Lower bounds from smaller clusters, for t μ⁺ d̄ π⁻

Four point charges move in continuous three-dimensional space, with H = Σ pᵢ²/2mᵢ + Σᵢ<ⱼ qᵢqⱼ/rᵢⱼ and ħ = 1. Particles 1 to 4 are t, d̄, π⁻, μ⁺, with charges +1, −1, −1, +1 and masses 26.58, 17.75, 1.321, 1 in muon masses, so that energies are in muonic hartree. Only Coulomb forces act, and nothing decays. E is the bottom of the spectrum, at zero total momentum. Labels such as 12 name groups of particles. Bound E by splitting H.

Bounds are rounded outwards (lower ones down, upper ones up), with the hydrogen molecules' inverse masses and each ν in the sums over pairs rounded down. Gaps, and percentages of them, come from the printed numbers.

If H is split into pieces, E is at least the sum of their ground energies. An attraction −g/r with kinetic energy νk²/2, where the momentum k is conjugate to the separation, has the ground energy −g²/(2ν). An isolated pair has ν = 1/mᵢ + 1/mⱼ:
attracting pairs | g | ν | energy alone
12 | 1 | 1/26.58 + 1/17.75 | −5.321
13 | 1 | 1/26.58 + 1/1.321 | −0.6292
24 | 1 | 1/17.75 + 1 | −0.4733
34 | 1 | 1/1.321 + 1 | −0.2846

Drop the repulsions (14, 23) and divide each particle's kinetic energy equally among its attractions. Rounded down, the pairs get ν₁₂ = 0.04698; ν₁₃ = 0.3973; ν₂₄ = 0.5281; ν₃₄ = 0.8785, so E ≥ −½[1/0.04698 + 1/0.3973 + 1/0.5281 + 1/0.8785] ≥ −13.418. Better, particle 1 gives all to 12; 2 gives all to 12; 3 gives 0.77 to 13 and 0.23 to 34; 4 gives 0.59 to 24 and 0.41 to 34. Then ν₁₂ = 0.09396; ν₁₃ = 0.5828; ν₂₄ = 0.59; ν₃₄ = 0.5841, and E ≥ −½[1/0.09396 + 1/0.5828 + 1/0.59 + 1/0.5841] ≥ −7.883.

At zero total momentum p₁ can be eliminated, and any combination Σcₙpₙ with cⱼ − cᵢ = 1 (and c₁ = 0) is conjugate to the separation of i and j. A semidefinite program picks
k₁₂ = p₂ + 0.361p₃ + 0.455p₄, ν₁₂ = 0.0937
k₁₃ = 0.008p₂ + p₃ + 0.204p₄, ν₁₃ = 0.618
k₂₄ = −0.009p₂ + 0.147p₃ + 0.991p₄, ν₂₄ = 0.712
k₃₄ = 0.001p₂ − 0.415p₃ + 0.585p₄, ν₃₄ = 0.855
To three decimals, Σνk² is 0.094p₂² + 0.793p₃² + 1.037p₄² + 0.075p₂·p₃ + 0.076p₂·p₄ + 0.075p₃·p₄, and twice the kinetic energy is 0.094p₂² + 0.795p₃² + 1.038p₄² + 0.075p₂·p₃ + 0.075p₂·p₄ + 0.075p₃·p₄. Unrounded, the latter minus the former is positive semidefinite. So E ≥ −½[1/0.0937 + 1/0.618 + 1/0.712 + 1/0.855] ≥ −7.433.

A triple can also keep part of a repulsion. Each takes a positive part of the kinetic form, which fixes its three ν (rounded here, with their shares of the isolated values; the rest of each is spent in triples that lack that pair). Its energy is at least inf (hφ)/φ for its Hamiltonian h and any φ > 0 (Barta). Here log φ is a polynomial of 255 terms in compactified distances, and Bernstein expansions verify the infimum. With optimized shares:
123: potential −0.46/r₁₂ − 0.91/r₁₃ + 0.9/r₂₃, with ν₁₂ = 0.04322 (46%), ν₁₃ = 0.22107 (28%), ν₂₃ = 0.16127 (20%). Its pair 12 alone would have −2.448, and the triple is above −2.4528.
124: potential −0.54/r₁₂ − 0.9/r₂₄ + 0.9/r₁₄, with ν₁₂ = 0.05074 (54%), ν₂₄ = 0.19247 (18%), ν₁₄ = 0.11394 (11%). Its pair 12 alone would have −2.873, and the triple is above −2.8790.
134: potential −0.09/r₁₃ − 0.49/r₃₄ + 0.1/r₁₄, with ν₁₃ = 0.3016 (38%), ν₃₄ = 0.8609 (49%), ν₁₄ = 0.2451 (24%). Its pair 34 alone would have −0.1394, and the triple is above −0.1397.
234: potential −0.1/r₂₄ − 0.51/r₃₄ + 0.1/r₂₃, with ν₂₄ = 0.4574 (43%), ν₃₄ = 0.8961 (51%), ν₂₃ = 0.1580 (19%). Its pair 34 alone would have −0.1451, and the triple is above −0.1454.
So E ≥ −2.4528 − 2.8790 − 0.1397 − 0.1454 ≥ −5.617.

Alternatively, keep all six forces. At each distance R of its nuclei, a hydrogen molecule's electrons lie above the clamped curve W(R), which includes 1/R and is bounded below separately. Let −ε(s) be the resulting lower bound on the nuclear motion sk²/2 + W, so that ε(0) = 1.1746. Let 2 and 3 play the molecule's electrons, with an inverse mass of at least a = 0.05633, and keep only the relative motion of 1 and 4, whose inverse masses, rounded down, add up to ν = 1.03762. Scaling gives s = ν/a ≥ 18, and E ≥ −ε/a = −1.0118/0.05633 ≥ −17.963. Better, give a share θ of the whole potential to this molecule, with a = 0.05633, and the rest to a second, of opposite charges, in which 1 and 4 play the electrons, with inverse mass b = 0.03762. What is left lets the nuclei vibrate with s = (1.03762 − 2b)/a ≥ 17 and (0.81333 − 2a)/b ≥ 18. So E ≥ −1.0118θ²/a − 1.0118(1 − θ)²/b, whose maximum, near θ = 0.600, is at least −10.770. The value ε = 1.0118 isn't set by the well, but is all that is proved about W beyond R = 170.

From above, the separately calculated fragments 12 + 34 give E ≤ −5.605, which 200 correlated Gaussians don't improve. Relative to that energy:
pieces | E ≥ | gap | seconds
pairs, equal shares | −13.418 | 139% | –
pairs, tuned shares | −7.883 | 41% | –
pairs, mixed momenta | −7.433 | 33% | 0.04
triples | −5.617 | 0.21% | 80
one hydrogen molecule | −17.963 | 220% | –
two hydrogen molecules | −10.770 | 92% | –
Thus −5.617 ≤ E ≤ −5.605, from the row for triples. Triples close 99% of the gap that pairs leave.

The rest is uncertified. The triples' own trial energies add up to −5.606, so up to about 92% of their gap comes from bounding them, and the rest from the splitting. With the repulsions dropped, the best triples would give about −7.35. The last column is the loss, relative to |E|, of the best splitting without that triple and its copies.
triple | loss without it
123 | 8.6%
124 | 6.5%
134 | under 0.5%
234 | under 0.5%